Anisotropic two-photon Rabi model with a Kerr term: seventh level of a sector

A doublet (σz = ±1, σ₊ = σ₋† = |↑⟩⟨↓|) couples to an untruncated oscillator a. In units of a's quantum,
H = a†a + 0.25σz + 0.05a†²a² + 0.2(a²σ₊ + a†²σ₋) + 0.25(a†²σ₊ + a²σ₋).
Enclose the seventh-lowest eigenvalue E among the states that H connects to |0,↓⟩ (no quanta).

Bounds are rounded outwards (lower ones down, upper ones up). Gaps come from the printed numbers.

a²σ₊ annihilates |0,↓⟩, and a†²σ₊ and a†²σ₋ alternately generate |0,↓⟩, |2,↑⟩, |4,↓⟩, |6,↑⟩, |8,↓⟩, …. In this chain d(n) = ⟨n|H|n⟩ and β(n) = ⟨n−1|H|n⟩², counting sites from 0.
|4j,↓⟩: d(2j) = 4j − 0.25 + 0.05(4j)(4j−1) = 0.8j² + 3.8j − 0.25, β(2j) = 0.04(4j)(4j−1).
|4j+2,↑⟩: d(2j+1) = (4j+2) + 0.25 + 0.05(4j+2)(4j+1) = 0.8j² + 4.6j + 2.35, β(2j+1) = 0.0625(4j+2)(4j+1).
Thus d = −0.25, 2.35, 4.35, 7.75, 10.55, 14.75, 18.35, 23.35, … and β = 0, 0.125, 0.48, 1.875, 2.24, 5.625, 5.28, 11.375, ….

For any weight q > 0, a link can lower the energy by at most qψ(n)² + (β/q)ψ(n−1)², by a completed square. So H ≥ diag R, with R(n) = d(n) − q(n) − β(n+1)/q(n+1) and q(0) = 0. For the tail, q(2j) = 0.32(4j) and q(2j+1) = 0.25(4j+2) give
R(2j) = 0.8j² + 3.8j − 0.25 − 0.32(4j) − 0.25(4j+1) = 0.8j² + 1.52j − 0.5,
R(2j+1) = 0.8j² + 4.6j + 2.35 − 0.25(4j+2) − 0.125(4j+3) = 0.8j² + 3.1j + 1.475.
Beyond site 11, R(n) ≥ R(12) = 37.42 ≥ x = 17.92, so there the pivots of H − x, eliminated inwards by p(n) = d(n) − x − β(n+1)/p(n+1), are at least q(n). From q(12) = 7.68, rounding down:
p(11): 27.43 − 22.08/7.68 → 24.555
p(10): 20.83 − 28.875/24.555 → 19.654
p(9): 15.63 − 15.2/19.654 → 14.856
p(8): 9.83 − 19.125/14.856 → 8.542
p(7): 5.43 − 9.6/8.542 → 4.306
p(6): 0.43 − 11.375/4.306 → −2.212
p(5): −3.17 + 5.28/2.212 → −0.784
p(4): −7.37 + 5.625/0.784 → −0.196
p(3): −10.17 + 2.24/0.196 → 1.258
p(2): −13.57 − 1.875/1.258 → −15.061
p(1): −15.57 + 0.48/15.061 → −15.539
p(0): −18.17 + 0.125/15.539 → −18.162
With six negative pivots, Sylvester's law of inertia allows at most six levels below x, so E ≥ 17.92.

Cutting the chain after site 11 can only raise each level (Ritz). At x = 17.922, rounding up:
p(11): 27.428 → 27.428
p(10): 20.828 − 28.875/27.428 → 19.776
p(9): 15.628 − 15.2/19.776 → 14.86
p(8): 9.828 − 19.125/14.86 → 8.541
p(7): 5.428 − 9.6/8.541 → 4.305
p(6): 0.428 − 11.375/4.305 → −2.214
p(5): −3.172 + 5.28/2.214 → −0.787
p(4): −7.372 + 5.625/0.787 → −0.224
p(3): −10.172 + 2.24/0.224 → −0.172
p(2): −13.572 + 1.875/0.172 → −2.67
p(1): −15.572 + 0.48/2.67 → −15.392
p(0): −18.172 + 0.125/15.392 → −18.163
Seven are negative, so E < 17.922.

Likewise, with more digits and enough sites to converge, for levels 1 to 8:
level | uncoupled | lower | upper
1 | −0.25 | −0.2993 | −0.2992
2 | 2.35 | 2.1433 | 2.1434
3 | 4.35 | 4.0671 | 4.0672
4 | 7.75 | 7.4129 | 7.4130
5 | 10.55 | 10.1649 | 10.1650
6 | 14.75 | 14.3551 | 14.3552
7 | 18.35 | 17.9215 | 17.9216
8 | 23.35 | 22.9109 | 22.9110
Levels 2 and 3 stay at least 1.92 apart.

Levels 6 to 8 have the mean spacing D ≈ 4.28. Each row is a separate certificate, whose pivots keep more digits than the worked ones.
last site kept | lower (pivots) | upper (chain cut there) | gap/D | time
6 | 17.64 | 19.61 | 0.46 | 5 ms
7 | 17.73 | 18.16 | 0.10 | 4 ms
8 | 17.78 | 17.96 | 0.042 | 4 ms
10 | 17.92102 | 17.92167 | 1.5e-4 | 4 ms
11 | 17.921551 | 17.921565 | 3.3e-6 | 6 ms
13 | 17.9215616290 | 17.9215616367 | 1.8e-9 | 4 ms

The uncertified eigenvector's largest weights are 37% on |12,↓⟩, 34% on |10,↑⟩ and 22% on |14,↑⟩, with ⟨a†a⟩ ≈ 11.7 and ⟨σz⟩ ≈ 0.135.